5 to 103 fermions held together by a logarithmic potential

N identical fermions move in the three-dimensional continuum at zero total momentum, with H = Σpᵢ²/2m + Σv(rᵢⱼ) over all pairs and v(r) = ln r. Units are ħ = m = 1. They have four spin states. Bound the bottom E of the spectrum when these hold 2 + 1 + 1 + 1, 4 + 2 + 1 + 1, 9 + 8 + 7 + 2 or 35 + 30 + 20 + 18 particles.

Bounds are rounded outwards (lower ones down, upper ones up), with each boson energy in the summary rounded up. Gaps come from the printed numbers.

Pairs. At zero total momentum H is the sum over pairs of ap² + v with a = 2/N (Hall–Post), so an even pair is above that operator's lowest even level, and an odd pair above its lowest odd one. Even pairs outnumber odd ones by at most Σ(column − row) over the Young diagram whose columns are the spin populations.
Stars. H is also half the sum, over each choice of a central particle, of the others moving independently around it in ap² + v with a = 1/(N − 1) (Lévy-Leblond). They must fill its levels by Pauli's rule. Let Fₙ be the sum of the lowest n states; labels such as 1p count the levels within a partial wave. A spin state with n particles then contributes [(N − n)Fₙ + nFₙ₋₁]/2.
Upper bounds come from determinants of oscillator orbitals, the lowest being exp(−r²/2s), filled in the order x, y, z, xx, xy, xz, yy, …. With Q quanta, their internal kinetic energy is (Q + (3/2)(N − 1))/2s, and their potential energy is a sum of Talmi integrals Iₖ, the means of v in the densities r²ᵏ exp(−r²/2s). As v is concave in r², any tangent α + λr² lies above it, and that solvable problem bounds E from the same side (envelope theory).

N = 2 + 1 + 1 + 1. At a = 2/5 the even and odd levels are at least 0.586 and 1.182. The diagram gives 5, so on average at least 2.5 of the 10 pairs are odd, and E ≥ 7.5 × 0.586 + 2.5 × 1.182 ≥ 7.35. At a = 1/4 the lowest states are at or above 0.351 (1s) and 0.947 (1p ×3), so E ≥ 1.5 F₂ + 7 F₁ = 1.5 × 1.298 + 7 × 0.351 ≥ 4.40. The determinant has Q = 1 and ⟨H⟩ = 3.5/s + (15/2)I₀ + (5/2)I₁. At s = 0.7, I₀, I₁, … ≈ 0.1865, 0.5198, so ⟨H⟩ ≈ 5.00 + 2.70 and E ≤ 7.70. The tangent at r = 1.56 has α ≈ −0.05531 and λ ≈ 0.2055, so E ≤ 10α + 7√(10λ) ≤ 9.49.

N = 4 + 2 + 1 + 1. At a = 1/4 the even and odd levels are at least 0.3511 and 0.9479. The diagram gives 0, so at least 14 of the 28 pairs are odd, and E ≥ 14 × 0.3511 + 14 × 0.9479 ≥ 18.18. At a = 1/7 the lowest states are at or above 0.0713 (1s) and 0.6681 (1p ×3), so E ≥ 2 F₄ + 2 F₃ + 3 F₂ + 8 F₁ = 2 × 2.0756 + 2 × 1.4075 + 3 × 0.7394 + 8 × 0.0713 ≥ 9.75. The determinant has Q = 4 and ⟨H⟩ = 7.25/s + (53/4)I₀ + (27/2)I₁ + (5/4)I₂. At s = 0.518, I₀, I₁, … ≈ 0.03593, 0.3693, 0.5693, so ⟨H⟩ ≈ 14.00 + 6.17 and E ≤ 20.17. The tangent at r = 1.47 has α ≈ −0.1147 and λ ≈ 0.2314, so E ≤ 28α + 14.5√(16λ) ≤ 24.69.

N = 9 + 8 + 7 + 2. At a = 1/13 the even and odd levels are at least −0.2382 and 0.3586. The diagram gives −58, so on average at least 191.5 of the 325 pairs are odd, and E ≥ 133.5 × (−0.2382) + 191.5 × 0.3586 ≥ 36.8. At a = 1/25 the lowest states are at or above −0.5652 (1s), 0.0317 (1p ×3), 0.2380 (2s) and 0.4038 (1d ×5), so E ≥ 8.5 F₉ + 13.5 F₈ + 13.5 F₇ + 3.5 F₆ + 12 F₂ + F₁ = 8.5 × 1.3831 + 13.5 × 0.9793 + 13.5 × 0.5755 + 3.5 × 0.1717 + 12 × (−0.5335) + 1 × (−0.5652) ≥ 26.3. The determinant has Q = 34 and ⟨H⟩ = 35.75/s + (2687/32)I₀ + (2311/16)I₁ + (105/8)I₂ + (1001/16)I₃ + (669/32)I₄. At s = 0.22, I₀, I₁, … ≈ −0.3922, −0.05891, 0.1411, 0.2839, 0.3951, so ⟨H⟩ ≈ 162.50 − 13.57 and E ≤ 149.0. The tangent at r = 1.12 has α ≈ −0.3867 and λ ≈ 0.3986, so E ≤ 325α + 71.5√(52λ) ≤ 199.9.

N = 35 + 30 + 20 + 18. At a = 2/103 the even and odd levels are at least −0.9265 and −0.3297. The diagram gives −1249, so at least 3251 of the 5253 pairs are odd, and E ≥ 2002 × (−0.9265) + 3251 × (−0.3297) ≥ −2927. At a = 1/102 the lowest states are at or above −1.2682 (1s), −0.6714 (1p ×3), −0.4651 (2s), −0.2992 (1d ×5), −0.1616 (2p ×3), −0.0284 (1f ×7), −0.0229 (3s), 0.0749 (2d ×5), 0.1784 (3p ×3) and 0.1846 (1g ×9), so E ≥ 34 F₃₅ + 17.5 F₃₄ + 36.5 F₃₀ + 15 F₂₉ + 41.5 F₂₀ + 10 F₁₉ + 42.5 F₁₈ + 9 F₁₇ = 34 × (−3.9327) + 17.5 × (−4.1173) + 36.5 × (−4.8557) + 15 × (−5.0403) + 41.5 × (−5.9271) + 10 × (−5.8987) + 42.5 × (−5.8703) + 9 × (−5.8419) ≥ −1066. The determinant has Q = 274 and ⟨H⟩ = 213.5/s + ⟨V⟩. At s = 0.0813, ⟨H⟩ ≈ 2626.1 − 1830.0 and E ≤ 797. The tangent at r = 0.825 has α ≈ −0.6924 and λ ≈ 0.7346, so E ≤ 5253α + 427√(206λ) ≤ 1616.

Summary. The first bound puts every pair in the even level. The gap is between the best lower bound and the upper one, relative to the trial state's kinetic energy.
N | no Pauli rule | parity | stars | upper bound | gap
2 + 1 + 1 + 1 | 5.86 | 7.35 | 4.40 | 7.70 | 7.0% (parity)
4 + 2 + 1 + 1 | 9.83 | 18.18 | 9.75 | 20.17 | 14% (parity)
9 + 8 + 7 + 2 | −77.5 | 36.8 | 26.3 | 149.0 | 69% (parity)
35 + 30 + 20 + 18 | −4867 | −2927 | −1066 | 797 | 71% (stars)
Subtracting the energy of a Gaussian state of as many bosons proves that antisymmetry costs at least 7.35 − 6.10 = 1.25 for N = 5, 18.18 − 10.49 = 7.69 for N = 8, 36.8 + 69.8 = 106.6 for N = 26 and −1066 + 4744 = 3678 for N = 103.